Bounds on the magnetization curve of the mixed-spin (1/2, 1) Heisenberg antiferromagnet on the rhombus-decorated Union Jack lattice, J = (1/2, 1, 3/4)

Spins 1/2 (A, C and D sites) and 1 (B sites) sit on the infinite Union Jack lattice with every bond replaced by two paths of two bonds. Its 2D cell has 14 sites (A, B, C1 to C4, D1 to D8), and C1(−1,0) is C1 shifted by (−1,0) cells. Each cell's 24 bonds form three symmetry classes:
class 1, J₁ = 1/2: A–C1, A–C1(−1,0), A–C2, A–C2(0,1), A–C3, A–C3(0,−1), A–C4, A–C4(1,0) (making a connected net)
class 2, J₂ = 1: A–D1, A–D2(−1,0), A–D3(−1,0), A–D4(−1,−1), A–D5(0,−1), A–D6(0,−1), A–D7, A–D8 (making eight-arm stars)
class 3, J₃ = 3/4: B–D1, B–D2, B–D3, B–D4, B–D5, B–D6, B–D7, B–D8(1,1) (making eight-arm stars)
H = Σ J Sᵢ·Sⱼ − h Σ Sᶻᵢ counts each bond once, with ħ = 1. Bound the ground-state energy per site e at every h ≥ 0, and the field h* at which all spins become polarized.

Decimal bounds and ranges are rounded outwards (lower ends down, upper ends up). Gaps and the trial energy's size come from the rounded bounds.

Let c₁, c₂, c₃ be the mean of ⟨S·S⟩ over each class, and m that of ⟨Sᶻ⟩, which by site letter is m = (1/14)m(A) + (1/14)m(B) + (2/7)m(C) + (4/7)m(D). Then e = (2/7)c₁ + (4/7)c₂ + (3/7)c₃ − hm. A piece with total spin T has Tᶻ ≤ T, so any rising line under its levels, plotted against T, is an operator inequality in Tᶻ. Averaged over the piece's symmetry copies, it holds for these means in any state. S₁, S₂, … are a piece's spins as listed, and a sum of spins shares its letter with its quantum number.

The bond A–C1 has levels −3/4, 1/4 at T = 0, 1, so c₁ ≥ max[−3/4, m(A) + m(C) − 3/4].
The bond A–D1 likewise gives c₂ ≥ max[−3/4, m(A) + m(D) − 3/4].
The bond D1–B has levels −1, 1/2 at T = 1/2, 3/2, so c₃ ≥ max[−1, (3/2)m(B) + (3/2)m(D) − 7/4].
(a) On the eight-arm star {A, D1, D7, D8, D2(−1,0), D3(−1,0), D5(0,−1), D6(0,−1), D4(−1,−1)}, K = S₂+…+S₉ and T = S₁+K give S₁·K = (1/2)T(T+1) − (1/2)K(K+1) − 3/8. Its lowest level for each T is −1, −3/2, −2, −5/2, 2 at T = 1/2, 3/2, 5/2, 7/2, 9/2, and Tᶻ averages to m(A) + 8m(D). So
  8c₂ ≥ max[−5/2, (9/2)m(A) + 36m(D) − 73/4].
(b) On the eight-arm star {B, D1, D2, D3, D4, D5, D6, D7, D8(1,1)}, K = S₂+…+S₉ and T = S₁+K give S₁·K = (1/2)T(T+1) − (1/2)K(K+1) − 1. Its lowest level for each T is −2, −3, −4, −5, −1, 4 at T = 0, 1, 2, 3, 4, 5, and Tᶻ averages to m(B) + 8m(D). So
  8c₃ ≥ max[−5, 4m(B) + 32m(D) − 17, 5m(B) + 40m(D) − 21].
(c) The eight-arm star {A, C1, C2, C3, C4, C1(−1,0), C2(0,1), C3(0,−1), C4(1,0)} has the levels of (a), and Tᶻ averages to m(A) + 8m(C). So
  8c₁ ≥ max[−5/2, (9/2)m(A) + 36m(C) − 73/4].

Minimizing e under these, with c₁ ≤ 1/4, c₂ ≤ 1/4, c₃ ≤ 1/2, |m(A)| ≤ 1/2, |m(B)| ≤ 1, |m(C)| ≤ 1/2 and |m(D)| ≤ 1/2, gives a broken line:
h | optimal c₁, c₂, c₃ | optimal m(A), m(B), m(C), m(D) | e ≥
0 to 3 | −5/16, −5/16, −5/8 | 0, 3/7, 7/16, 9/28 | −15/28 − (19/56)h
3 to 27/7 | −37/128, −5/16, −1/8 | 1/48, 2/3, 169/384, 5/12 | −141/448 − (185/448)h
27/7 to 9/2 | −5/16, −5/16, 1/32 | 0, 3/4, 7/16, 7/16 | −57/224 − (3/7)h
9/2 to 27/4 | −1/32, −5/16, 1/32 | 0, 3/4, 1/2, 7/16 | −39/224 − (25/56)h
above 27/4 | 1/4, 1/4, 1/2 | 1/2, 1, 1/2, 1/2 | 3/7 − (15/28)h
As e is concave in h, and its slope is at least −15/28, only the corners need proof, each by a positive combination of the inequalities:
  h = 0: e = (4/7)c₂ + (3/7)c₃ + (2/7)c₁ ≥ −5/28 − 15/56 − 5/56 = −15/28
  h = 3: e = (6/49)(c₁ − m(A) − m(C)) + (4/7)c₂ + (3/14)(2c₃ − m(B) − 8m(D)) + (1/98)(16c₁ − 9m(A) − 72m(C)) ≥ −9/98 − 5/28 − 51/56 − 73/196 = −87/56
  h = 27/7: e = (18/343)(c₁ − m(A) − m(C)) + (9/98)(c₂ − m(A) − m(D)) + (3/686)(2c₃ − 3m(B) − 3m(D)) + (47/98)c₂ + (18/343)(8c₃ − 5m(B) − 40m(D)) + (5/343)(16c₁ − 9m(A) − 72m(C)) ≥ −27/686 − 27/392 − 3/196 − 235/1568 − 54/49 − 365/686 = −2991/1568
  h = 9/2: e = (9/98)(c₂ − m(A) − m(D)) + (3/98)(2c₃ − 3m(B) − 3m(D)) + (5/14)c₂ + (3/392)(16c₂ − 9m(A) − 72m(D)) + (9/196)(8c₃ − 5m(B) − 40m(D)) + (1/56)(16c₁ − 9m(A) − 72m(C)) ≥ −27/392 − 3/28 − 25/224 − 219/784 − 27/28 − 73/112 = −489/224
  h = 27/4: e = (9/14)(−m(C)) + (6/49)(2c₃ − 3m(B) − 3m(D)) + (1/28)(16c₂ − 9m(A) − 72m(D)) + (9/392)(8c₃ − 5m(B) − 40m(D)) + (1/56)(16c₁ − 9m(A) − 72m(C)) ≥ −9/28 − 3/7 − 73/56 − 27/56 − 73/112 = −51/16

Trial states give upper bounds. In the cone state the spins have azimuth 0° at A, 0° at B, 180° at C1, 180° at C2, 180° at C3, 180° at C4, 180° at D1, 180° at D2, 180° at D3, 180° at D4, 180° at D5, 180° at D6, 180° at D7, 180° at D8 in every cell, and one polar angle θ. So e ≤ −(3/7) sin²θ + (3/7) cos²θ − (15/28)h cos θ, which is least at cos θ = (5/16)h, up to 1.
State 1 has A and B down and the rest up: c₁ = −1/4, c₂ = −1/4, c₃ = −1/2 and m = 9/28, so e ≤ −3/7 − (9/28)h.
State 2 has A down and the rest up: c₁ = −1/4, c₂ = −1/4, c₃ = 1/2 and m = 13/28, so e ≤ −(13/28)h.
State 3 has all spins up: c₁ = 1/4, c₂ = 1/4, c₃ = 1/2 and m = 15/28, so e ≤ 3/7 − (15/28)h.

The pieces are added one at a time below. Gaps are relative to 0.428, the size of the trial energy at h = 0. The last column is what the inequalities allow once e is at most the trial energy, before that is rounded.
h | e ≥ from bonds | with (a) | with (b) | with (c) | e ≤ | gap | m over its saturated value
0 | −1.072 | −0.822 | −0.661 | −0.536 | −0.428 (state 1) | 25% | ≤ 0.70
1 | −1.465 | −1.215 | −0.983 | −0.875 | −0.750 (state 1) | 29% | 0.40 to 0.75
2 | −1.858 | −1.608 | −1.304 | −1.215 | −1.071 (state 1) | 34% | 0.50 to 0.83
3 | −2.250 | −2.000 | −1.625 | −1.554 | −1.392 (state 2) | 38% | 0.53 to 0.90
4 | −2.643 | −2.393 | −2.036 | −1.969 | −1.857 (state 2) | 26% | 0.61 to 0.91
5 | −3.036 | −2.786 | −2.500 | −2.407 | −2.321 (state 2) | 20% | 0.71 to 0.93
6 | −3.429 | −3.179 | −2.965 | −2.853 | −2.785 (state 3) | 16% | 0.76 to 1.00

Above h = 27/4 the lower bound equals the polarized state's energy, so h* ≤ 27/4. The cone is lower than that state up to h = 16/5. Small tilts εu, with u = 9, 1, −1, −1, −1, −1, −1, −1, −1, −1, −1, −1, −1, −1 on A, B, C1, C2, C3, C4, D1, D2, D3, D4, D5, D6, D7, D8, do better. As Σ(uᵢ − uⱼ)² is 800, 800 and 32 by class, they change a cell's energy by ε²/2 times hΣSᵢuᵢ² − ΣJSᵢSⱼ(uᵢ − uⱼ)² = (95/2)h − 312, which is negative for h < 624/95. So 6.568 ≤ h* ≤ 6.750.